Rydberg blockade on a king's graph with vacancies (21 atoms), at detuning Δ = 0

21 atoms sit on a square grid of spacing 1 (dots are empty):
  .  1  .  2  3  .
  4  .  .  .  .  5
  .  6  7  8  9 10
 11 12 13 14 15 16
 17 18 19  . 20 21
A radius of 1.6 blockades 45 pairs. No such pair may be doubly excited. In units of half the Rabi frequency, H = −Σ σˣᵢ − Δk on the allowed configurations, where k counts excited atoms and Δ = 0. Bound the lowest energy E₀.

Bounds, including those on Hψ/ψ, ⟨k⟩ and the cliques' levels, are rounded outwards (lower ones down, upper ones up). Widths come from the printed bounds.

Keeping the blockade only inside the cliques {1,4}, {2,3}, {5,9,10}, {6}, {7,8,13,14}, {11,12,17,18}, {15,16,20,21}, {19} enlarges the space, which can only lower the energy. Each clique is then a superatom whose drive grows as √size, with lowest level −√4 = −2, −√3 > −1.733, −√2 > −1.415 and −√1 = −1, so E₀ ≥ −3×2 − 1.733 − 2×1.415 − 2×1 = −12.563.

Off-diagonal elements are ≤ 0, so E₀ ≥ min Hψ/ψ for any ψ > 0 (Barta). The N(k) configurations with k excitations leave at most F(k) atoms free to be excited. Take ψ = 0.6ᵏ. Then Hψ/ψ (last column) is lowest for an excited set that leaves the most free:
k | N | such a set | its free atoms | F | −k/0.6 − 0.6F ≥
0 | 1 | {} | {1…21} | 21 | −12.6
1 | 21 | {1} | {2,3,5…21} | 19 | −13.07
2 | 165 | {1,2} | {5…21} | 17 | −13.54
3 | 627 | {1,2,5} | {6,7,8,11…21} | 14 | −13.4
4 | 1250 | {1,2,5,16} | {6,7,8,11,12,13,14,17,18,19} | 10 | −12.67
5 | 1306 | {1,2,6,17,19} | {5,8,9,10,15,16,20,21} | 8 | −13.14
6 | 664 | {1,2,5,6,17,19} | {8,15,16,20,21} | 5 | −13
7 | 138 | {1,2,5,6,8,17,19} | {16,20,21} | 3 | −13.47
8 | 7 | {1,2,5,6,8,16,17,19} | {} | 0 | −13.34
So this ψ gives E₀ ≥ −13.54. From above, ψ = 0.55ᵏ weights the rows by N×0.3025ᵏ ≈ 1, 6.35, 15.1, 17.4, 10.5, 3.31, 0.509, 0.0320, 0.000491. The unrounded weights give ⟨k⟩ ≥ 2.777, so E₀ ≤ −(2/0.55)⟨k⟩ ≤ −10.09.

Now let ψ be any function of k. Barta gives E₀ ≥ −13.11 if every ratio r(k) = ψ(k+1)/ψ(k) has F(k)r(k) ≤ 13.11 − k/r(k−1). Rounding each down:
  r(0) = 13.11/21 → 0.6242
  r(1) = (13.11 − 1/0.6242)/19 → 0.6056
  r(2) = (13.11 − 2/0.6056)/17 → 0.5769
  r(3) = (13.11 − 3/0.5769)/14 → 0.5649
  r(4) = (13.11 − 4/0.5649)/10 → 0.6029
  r(5) = (13.11 − 5/0.6029)/8 → 0.602
  r(6) = (13.11 − 6/0.602)/5 → 0.6286
  r(7) = (13.11 − 7/0.6286)/3 → 0.658
and finally 13.11 − 8/0.658 ≈ 0.95 ≥ 0. This is a tridiagonal eigenproblem with squared off-diagonals (k+1)F(k) = 21, 38, 51, 56, 50, 48, 35, 24. Rayleigh's upper bound replaces F(k) by its mean (k+1)N(k+1)/N(k), giving 21, 2²×165/21 ≈ 31.4, 3²×627/165 ≈ 34.2, 4²×1250/627 ≈ 31.9, 5²×1306/1250 ≈ 26.1, 6²×664/1306 ≈ 18.3, 7²×138/664 ≈ 10.2, 8²×7/138 ≈ 3.25.

Barta's and Rayleigh's bounds, each optimized separately, with parameters counted after symmetry and widths relative to the 10.4786 that driving provably gains:
  ψ(k), from the two tridiagonal eigenvalues (8 parameters): [−13.1057, −10.1226], 28%
  a factor per excited atom (21 parameters, 0.2 s): [−11.9499, −10.4416], 14%
  × a function of k (28 parameters, 0.2 s): [−11.5837, −10.4475], 11%
  × a factor per free atom (45 parameters, 1 s): [−10.6696, −10.4763], 1.8%
  × pair factors at distance 2 in the blockade graph (84 parameters, 7 s): [−10.5800, −10.4772], 0.98%
  eigenvector (all 4179 configurations): [−10.4787, −10.4786]

Eigenvectors also give E₀ ≥ −9.7402 at Δ = −0.25 and −11.3017 at 0.25. By concavity in Δ, the ground state's ⟨k⟩ lies between 4(10.4786 − 9.7402) = 2.9536 and 4(11.3017 − 10.4786) = 3.2924.